Two atoms in a one-dimensional trap with a point barrier

Atoms A and B of masses 1 and 1 move on a continuous line, each in a harmonic trap with ħ = ω = 1, at whose centre sits a fixed point barrier C. Pairs repel by gδ(x − x′), with g(AB) = 0.5, g(AC) = 5 and g(BC) = 2. E is the third level of odd parity.

Bounds are rounded outwards (lower ones down, upper ones up). Gaps come from the printed numbers.

In mass-scaled coordinates this is a plane oscillator, where a pair of reduced mass μ makes a δ line of strength γ = g√μ: 0.5√(1/2) = 0.35355 for AB, 5√1 = 5.0000 for AC and 2√1 = 2.0000 for BC. Each ordering fills a wedge of angle φ, with cos²φ = (1/2) × 1/1² = 1/2 (45.00°) for BAC, cos²φ = (1/2) × 1/1² = 1/2 (45.00°) for ABC and φ = 90° for ACB. Free levels are 2, 2, 4, 4, 4, 4, 6, 6, …, and hard cores on all three pairs give 1 + 180°/45.00° in ABC, so 4 ≤ E ≤ 5.

Weinstein weakens each line by letting it act on only n Hermite modes. With G their free resolvent, each negative eigenvalue of 1/γ + G(ε) is a level lifted above ε. One mode for each line lifts this level by less than 0.01.

Rayleigh–Ritz with polynomials in each wedge's polar coordinates gives upper bounds. Gaps are relative to the shift from 4, about 0.477.
n | trial functions | lower | upper | gap | time
1 | hard cores | 4.00 | 5.00 | 210% | 0.11 s
2 | 18 | 4.47 | 4.78 | 65% | 0.14 s
4 | 60 | 4.47738 | 4.47777 | 0.082% | 0.18 s
8 | 126 | 4.4774100 | 4.4774136 | 0.00075% | 0.28 s
16 | 270 | 4.47741242 | 4.47741283 | 8.6×10⁻⁵% | 0.68 s
So 4.47741242 ≤ E ≤ 4.47741283. Eight modes give 4.437 without AB (whose trial ⟨V⟩ is 0.025), 4.047 without AC (whose trial ⟨V⟩ is 0.008) and 4.048 without BC (whose trial ⟨V⟩ is 0.275).

The same methods enclose the other low levels of this symmetry.
level | free | bounds (lower at n = 8) | all cores hard
lowest | 2 | [2.648226, 2.648230] | 1 + 180°/90.00° ≈ 3.000 in ACB
second | 2 | [2.980625, 2.980651] | 1 + 180°/45.00° ≈ 5.000 in BAC
fourth | 4 | [4.620469, 4.620474] | 3 + 180°/90.00° ≈ 5.000 in ACB
fifth | 4 | [4.742256, 4.742263] | 1 + 360°/90.00° ≈ 5.000 in ACB
sixth | 4 | [4.924410, 4.924498] | 3 + 180°/45.00° ≈ 7.000 in BAC

Scaling all couplings:
g(AB), g(AC), g(BC) | lower at n = 16 | upper
0.05, 0.5, 0.2 | 4.0630216 | 4.0630218
0.25, 2.5, 1 | 4.2832392 | 4.2832395
1, 10, 4 | 4.6819701 | 4.6819705
5, 50, 20 | 4.9292399 | 4.9292401